36 particles with the Coulomb repulsion 1/r in a periodic 2D cell

36 identical classical particles lie in a periodic cell of area 36, which is a square. They and their images interact by v(r) = 1/r, in a uniform neutralizing background. Enclose e₀, the least value of the energy per particle e.

Bounds, including those on the frustration, are rounded outwards (lower ones down, upper ones up) after allowing for numerical error, which can move even a round value. Gaps come from the printed bounds.

The edges are 6, 6, and the wave exp(2πik·x) with indices (n₁ n₂) has k² = q/36, where q = n₁² + n₂². Take Ewald's split v = s + w with s = erfc(√π r)/r, and let a hat denote the Fourier transform. Then e = b + ½ Σ s(r) + ½ Σ m ŵ(k). The first sum is over a particle's partners and images, averaged over particles, and the second over k ≠ 0, with m = |Σ exp(2πik·x)|²/1296. The constant is b = [−ŝ(0) − w(0)]/2 = −2. Both sums are nonnegative, so e₀ ≥ −2.0001.

A Bravais lattice fits if its reciprocal basis has integer indices with determinant ±36. The best found are:
basis | q | first three r (partners) | ½ Σ s | ½ Σ m ŵ | e, at most
(6 0) (3 6) | 36, 45 | 1 (2), 1.118 (4), 1.803 (4) | 0.02127 | 0.02127 | −1.95746
(6 0) (2 6) | 36, 40 | 1 (2), 1.054 (2), 1.202 (2) | 0.02218 | 0.02218 | −1.95564
(6 0) (1 6) | 36, 37 | 1 (2), 1.014 (2), 1.302 (2) | 0.02401 | 0.02401 | −1.95198
(5 3) (2 −6) | 34, 40 | 0.972 (2), 1.054 (2), 1.269 (2) | 0.02430 | 0.02430 | −1.95140
None of 304 numerical descents beats the first.

Following Delsarte and Yudin, move a function g(x) = Σ g_k cos(2πk·x)/36 from the first sum to the second. Both stay nonnegative if g lies below s summed over images and g_k ≥ −ŵ(k), and the bound rises by [g₀ − g(0)]/2. Linear programs find g, and Taylor bounds on boxes prove the inequality. Gaps are relative to the 0.0425 between b and the upper bound. Unused waves have g_k = 0, so their ½ Σ m ŵ is dropped, which is listed for the best trial on the same scale. The relaxed (dual) optimum can give an unused wave an impossible m ≤ −0.002, and the first with k² < 5.5 is named.
q up to | waves | lower bound | gap | dropped | violated | seconds
10 | 36 | −1.9968 | 93% | 50% | m(3 2) = −0.53 | 0.2
20 | 68 | −1.9847 | 64% | 50% | m(4 3) = −0.25 | 0.3
40 | 128 | −1.9771 | 46% | 21% | m(6 4) = −0.092 | 0.3
80 | 248 | −1.96034 | 6.8% | under 0.1% | m(9 0) = −0.21 | 0.5
117 | 372 | −1.95972 | 5.3% | under 0.1% | m(9 7) = −0.056 | 1.4
181 | 576 | −1.95968 | 5.2% | under 0.1% | m(11 8) = −0.13 | 1.3
So −1.95968 ≤ e₀ ≤ −1.95746.

Some waves of the best certificate, with m averaged over those related by symmetry (uncertified; 0 means zero within the solvers' tolerance):
indices | number | q | k | ŵ | ŵ + g_k | m, relaxed | m, trial
(1 0) | 4 | 1 | 0.167 | 4.06 | 4.11 | 0 | 0
(1 1) | 4 | 2 | 0.236 | 2.35 | 2.39 | 0 | 0
(2 0) | 4 | 4 | 0.333 | 1.21 | 1.24 | 0 | 0
(4 3) | 8 | 25 | 0.833 | 0.0441 | 0.0246 | 0 | 0
(5 0) | 4 | 25 | 0.833 | 0.0441 | 0.0247 | 0 | 0
(5 1) | 8 | 26 | 0.850 | 0.0390 | 0.0203 | 0 | 0
(5 2) | 8 | 29 | 0.898 | 0.0273 | 0.0107 | 0 | 0
(4 4) | 4 | 32 | 0.943 | 0.0192 | 0.00466 | 0 | 0
(5 3) | 8 | 34 | 0.972 | 0.0153 | 0.0026 | 0 | 0
(6 0) | 4 | 36 | 1.000 | 0.0122 | 0.00011 | 0 | 0.50
(6 1) | 8 | 37 | 1.014 | 0.0109 | 0 | 0.073 | 0
(6 2) | 8 | 40 | 1.054 | 0.00781 | 0 | 0.24 | 0
(5 4) | 8 | 41 | 1.067 | 0.00700 | 0 | 0.22 | 0
(6 3) | 8 | 45 | 1.118 | 0.00454 | 0 | 0.12 | 0.50
(7 0) | 4 | 49 | 1.167 | 0.00296 | 0 | 0.19 | 0
(5 5) | 4 | 50 | 1.179 | 0.00266 | 0.00010 | 0 | 0
(7 1) | 8 | 50 | 1.179 | 0.00266 | 0 | 0.010 | 0
(6 4) | 8 | 52 | 1.202 | 0.00216 | 0.00057 | 0 | 0
(7 2) | 8 | 53 | 1.213 | 0.00194 | 0.00052 | 0 | 0
(7 3) | 8 | 58 | 1.269 | 0.00115 | 0.0014 | 0 | 0
Over all waves, and from unrounded values, the trial's ½ Σ (ŵ + g_k) m is 5% of the gap, with 5% from (6 0), and its pairs' s − g is the rest.

The infinite triangular crystal has e = −1.960516. This cell provably frustrates it, by between 0.00083 and 0.0031 per particle.